Temple's bound for LiHe₂H₃⁹⁺ as a piece of the diamond lattice

Nuclei 1–6, of charges 1, 2, 2, 3, 1, 1, are fixed at (0,0,0), (0,2,2), (1,1,1), (2,2,0), (3,3,1) and (4,4,0), in units of 1/√3. An electron in ℝ³, at distances r₁, …, r₆ from them, has H = −½Δ − 1/r₁ − 2/r₂ − 2/r₃ − 3/r₄ − 1/r₅ − 1/r₆ in atomic units. We enclose its ground energy E from a trial function's mean ⟨H⟩ and variance σ².

Bounds are rounded outwards (lower ones down, upper ones up), and gaps come from the printed numbers. Each basis's ⟨H⟩ and Eckart's numerator are rounded up, and ρ and Eckart's denominator down.

The point group is C₁, and no two sites are equivalent. The distances, which the sums use unrounded, are
site | to 1 | to 2 | to 3 | to 4 | to 5 | to 6 | others' charge/distance, summed | ⟨H⟩ in its 1s orbital
1 | 0 | 1.63 | 1 | 1.63 | 2.52 | 3.27 | 5.77 | −5.41
2 | 1.63 | 0 | 1 | 1.63 | 1.91 | 2.83 | 5.33 | −7.20
3 | 1 | 1 | 0 | 1 | 1.63 | 2.52 | 7.01 | −8.68
4 | 1.63 | 1.63 | 1 | 0 | 1 | 1.63 | 5.45 | −9.92
5 | 2.52 | 1.91 | 1.63 | 1 | 0 | 1 | 6.67 | −5.89
6 | 3.27 | 2.83 | 2.52 | 1.63 | 1 | 0 | 4.65 | −4.66

If ρ is at most the next level, then ⟨(H−E)(H−ρ)⟩ ≥ 0, so E ≥ ⟨H⟩ − σ²/(ρ − ⟨H⟩) once ⟨H⟩ < ρ. Birman–Schwinger with N Sturmian shells on each of the 6 sites and a bounded tail certifies these floors under the first three levels:
N | lowest | second | third | time
2 | −14.4 | −11.4 | −10.8 | 30 ms
4 | −10.9 | −8.80 | −7.16 | 60 ms
6 | −10.5 | −8.38 | −6.73 | 0.2 s
8 | −10.31 | −8.275 | −6.651 | 2.0 s
So take ρ = −8.28.

As a first trial function u, add up
e^(−8r₂²);
2e^(−r₃²) + 3e^(−8r₃²);
3e^(−r₄²) + 10e^(−8r₄²).
With T = −½Δ and V = T − H, normalized u has ⟨T⟩ = 3.02, ⟨V⟩ = 12.80, ‖Tu‖² = 37.1, 2⟨Tu,Vu⟩ = 132.6 and ⟨V²⟩ = 211.1. So ⟨H⟩ is in [−9.79, −9.78] and σ² = ‖Hu‖² − ⟨H⟩² ≈ 37.1 − 132.6 + 211.1 − 95.8, from unrounded integrals, is at most 19.9, which gives E ≥ −9.79 − 19.9/1.5 ≥ −23.1.

Now give each site Gaussians with exponents 0.2×2.5ʲ, j = 0–31 for s, 1–10 for p, 1–6 for d and 2–4 for f; the interval integrals take 17 s. Temple uses the Ritz vector, and Lehmann's bound is Temple's maximized over the basis, which grows in j or in angular momentum, whichever gives the smaller σ². The split is the percentage of σ² within 0.04 of a site, from 0.04 to 0.4, and beyond 0.4 (uncertified).
basis | size | ⟨H⟩ | σ² ≤ | split | Temple | Lehmann | its gap/(−E)
s, j≤3 | 24 | −9.775 | 18.1 | 37/53/10 | −21.89 | −18.36 | 84%
s, j≤6 | 42 | −10.13 | 13.9 | 83/14/3 | −17.7 | −14.5 | 43%
s, j≤10 | 66 | −10.14 | 3.27 | 81/6/13 | −11.9 | −11.6 | 14%
s, j≤15 | 96 | −10.145 | 0.876 | 32/22/46 | −10.62 | −10.59 | 4.4%
sp, j≤15 | 276 | −10.218 | 0.309 | 87/3/10 | −10.38 | −10.36 | 1.4%
sp, j≤20 | 306 | −10.2185 | 0.0699 | 42/16/42 | −10.255 | −10.252 | 0.33%
spd, j≤20 | 486 | −10.2205 | 0.0307 | 89/3/8 | −10.237 | −10.236 | 0.15%
spd, j≤25 | 516 | −10.22055 | 0.00608 | 46/15/39 | −10.2237 | −10.2235 | 0.029%
spdf, j≤25 | 642 | −10.22062 | 0.00327 | 86/5/9 | −10.2224 | −10.2223 | 0.016%
spdf, j≤31 | 678 | −10.220629 | 0.000659 | 31/25/44 | −10.22097 | −10.22092 | 0.0028%
In the last row Temple's bound is 0.000659/1.94 ≈ 0.00034 under ⟨H⟩, and beats the Sturmian floor −10.31.

Raising the top exponent from 1.8×10⁷ to 1.8×10⁹ divides σ² by 5.0 and lifts Temple's bound by 0.013, while the unrounded ⟨H⟩ moves by less than 10⁻⁹. A missing cusp costs variance in proportion to (charge × ψ)² at the site. The best ψ has |ψ| = 0.075 at {1}, |ψ| = 0.21 at {2}, |ψ| = 0.85 at {3}, |ψ| = 2.6 at {4}, |ψ| = 0.19 at {5} and |ψ| = 0.020 at {6}, which, counting every site, predicts shares of <1%, <1%, 5%, 95%, <1% and <1%; within 0.04 of the sites, the row spd, j≤20 has <1%, <1%, 5%, 95%, <1% and <1%. In the row s, j≤6, Lehmann's vector cuts Temple's error, measured from −10.220629, 1.7-fold although only 75% of it is the wanted state; 22% is the last row's second Ritz state, at −8.20.

Leaving out some of the 678 functions moves the two unrounded bounds as follows:
left out | ⟨H⟩ rises by | Lehmann falls by
j>10 | 5.1×10⁻⁵ | 0.77
exponents up to 0.5 | 3.4×10⁻⁵ | 0.00019
p | 0.0051 | 0.053
d | 0.0012 | 0.012
f | 7.8×10⁻⁵ | 0.0012
those on {1} | 0.00012 | 0.0019
those on {2} | 0.0024 | 0.0040
those on {3} | 0.039 | 0.040
those on {4} | 0.49 | 0.38
those on {5} | 0.00090 | 0.014
those on {6} | 9.9×10⁻⁶ | 0.00018

The second level's floor from N = 2, −11.4, is under E itself and can't serve as ρ. With ρ = −8.8 from N = 4, Temple's last gap would be 0.00046 in place of 0.00034. Lehmann's method with two levels under ρ = −6.66 gives E ≥ −10.22079. Its floor for the second level, with the second Ritz value, puts that level in [−8.20272, −8.20250], which is [2.01790, 2.01829] above E. By Eckart's inequality, at most (⟨H⟩ − E)/(ρ − E) ≤ 0.00017/1.94 ≤ 8.8×10⁻⁵ of the last Ritz vector's squared norm lies outside the true state. Altogether −10.22079 ≤ E ≤ −10.220629.